The Hartree–Fock weight in cubane, from energy moments

Cubane, C₈H₈, has the SMILES C12C3C4C1C5C2C3C45, whose order numbers its heavy atoms. The conformer taken has these (x, y, z) in Å and their images under x → −x, y → −y and z → −z: C1 (1.11, 0, 0.79), C3 (0, −1.11, −0.79), H on C1 (2.00, 0, 1.42), H on C3 (0, −2.00, −1.42). Ĥ is the Coulomb Hamiltonian of 12 electrons (44 more are frozen) in 9 orbitals: 1au² 4b₂u² 4b₃u² 3b₂g² 3b₃g² 7ag² of Hartree–Fock (RHF) in 6-31G, and the span of their 3 most occupied MP2 natural virtuals. Its rounded integrals define a finite-basis problem, not the continuum one. Energies are in mEh, with totals counted from E(RHF) = −307.252 Eh. The Fock levels are 1au −391, 4b₂u −387, 4b₃u −387, 3b₂g −386, 3b₃g −386, 7ag −381 (22% on H), 4b₂g 514, 4b₃g 514 and 2b₁g 521. Percentages are uncertified weights of orbitals on atoms (all H together) and, below, of vectors in excitations i → a of the RHF determinant (only the largest are listed).

ψ is the lowest of 356 ¹Ag states (in D₂h), with energy E₀. Bound w = |⟨Φ|ψ⟩|², for the RHF determinant Φ, from its Lanczos coefficients a_k (diagonal) and b_k, which encode its energy moments, and a sharp floor under the second level. Bounds are rounded outwards. Widths are taken from the printed bounds; other table entries, intermediate steps and diagnostics use unrounded values.

As exceptions, (V/D)², the share of the variance and the share of the slack come from the printed numbers.

The second ¹Ag level (49% 3b₃g → 4b₃g), rounded down, is β = 604. A verified Cholesky factorization of Ĥ − β plus a rank-one term proves that only ψ lies below it (this step needs the whole matrix, and is not timed below). So w is Φ's whole weight below 604. These are the heaviest excitations in ψ, each with the norm V and mean energy D of its part of ĤΦ, and the first-order weight (V/D)² (all uncertified):
excitation | coupling V | energy D | (V/D)² | weight in ψ
4b₃u² → 4b₂g² | 54 | 1268 | 0.0018 | 0.0017
4b₂u² → 4b₃g² | 54 | 1268 | 0.0018 | 0.0017
1au 4b₂u → 4b₃g 2b₁g | 49 | 1296 | 0.0014 | 0.0015
1au 4b₃u → 4b₂g 2b₁g | 49 | 1296 | 0.0014 | 0.0015
1au² → 2b₁g² | 33 | 1277 | 0.00067 | 0.00058

Their V² make up 72% of the variance, b₁² = 127.78². With a₁ = 0, Cantelli's inequality gives w ≥ 604²/(604² + 127.78²) ≈ 0.957. Next, a₂ = 1337.89, so the Ritz values are 668.945 ∓ √(668.945² + 127.78²) = −12.09 and 1349.98. As E₀ is below the first, averaging (Ĥ − 1349.98)² in Φ gives w ≤ (127.78² + 1349.98²)/1362.07² ≈ 0.9912 (Gauss). For the other side, the pivots of the Lanczos matrix minus β start from d₁ = −604, with d₂ = 1337.89 − 604 + 127.78²/604 = 760.9. Closing the chain with a* = β + b₂²/d₂ = 604 + 190.53²/760.9 = 651.7 makes β an eigenvalue, with the levels −12.6, 604 and 1398.2 (Gauss–Radau) and the lowest eigenvector (1, −0.0986, 0.0283). No spectrum with these moments has less weight below β (Chebyshev–Markov–Stieltjes), so w ≥ 1/(1 + 0.0986² + 0.0283²) ≈ 0.9895.

Repeating this for 4 steps (0.3 ms to find a_k and b_k), the lowest levels also enclose E₀ (Lehmann, Ritz). The last column uses the uncertified w = 0.990799:
k | a_k | b_k | d_k | a* | E₀ ≥ | E₀ ≤ | w ≥ | w ≤ | width/(1 − w)
1 | 0 | 128 | −604 | 577 | −27.1 | 0 | 0.957 | 1 | 4.7
2 | 1338 | 191 | 761 | 652 | −12.60 | −12.09 | 0.9895 | 0.9912 | 0.18
3 | 2229 | 600 | 1578 | 832 | −12.275 | −12.239 | 0.99070 | 0.99085 | 0.016
4 | 1944 | 584 | 1112 | 911 | −12.2564 | −12.2529 | 0.990786 | 0.990804 | 0.0020

At k = 3, 66% of the slack is in the lower bound, whose spectrum puts 0.00035 at 604. The true second level has 6.3×10⁻⁷, and the heaviest excited levels have 0.0019 at 1290 (21% 3b₂g 7ag → 4b₃g 2b₁g), 0.0023 at 1400 (8.6% 1au² → 2b₁g²) and 0.0013 at 1431 (27% 4b₂u 4b₃u → 4b₂g 4b₃g), uncertified. Lowering β to 296 or 111 would leave w ≥ 0.99045 or 0.9890. Knowing E₀ = −12.25 would give Eckart's w ≥ 604/616.25 ≈ 0.980, and Gordon's w ≤ 1/(1 + (12.25/127.78)²) ≈ 0.991, and then [0.99063, 0.99081] at k = 2, [0.990786, 0.990800] at k = 3 and [0.9907983, 0.9907995] at k = 4.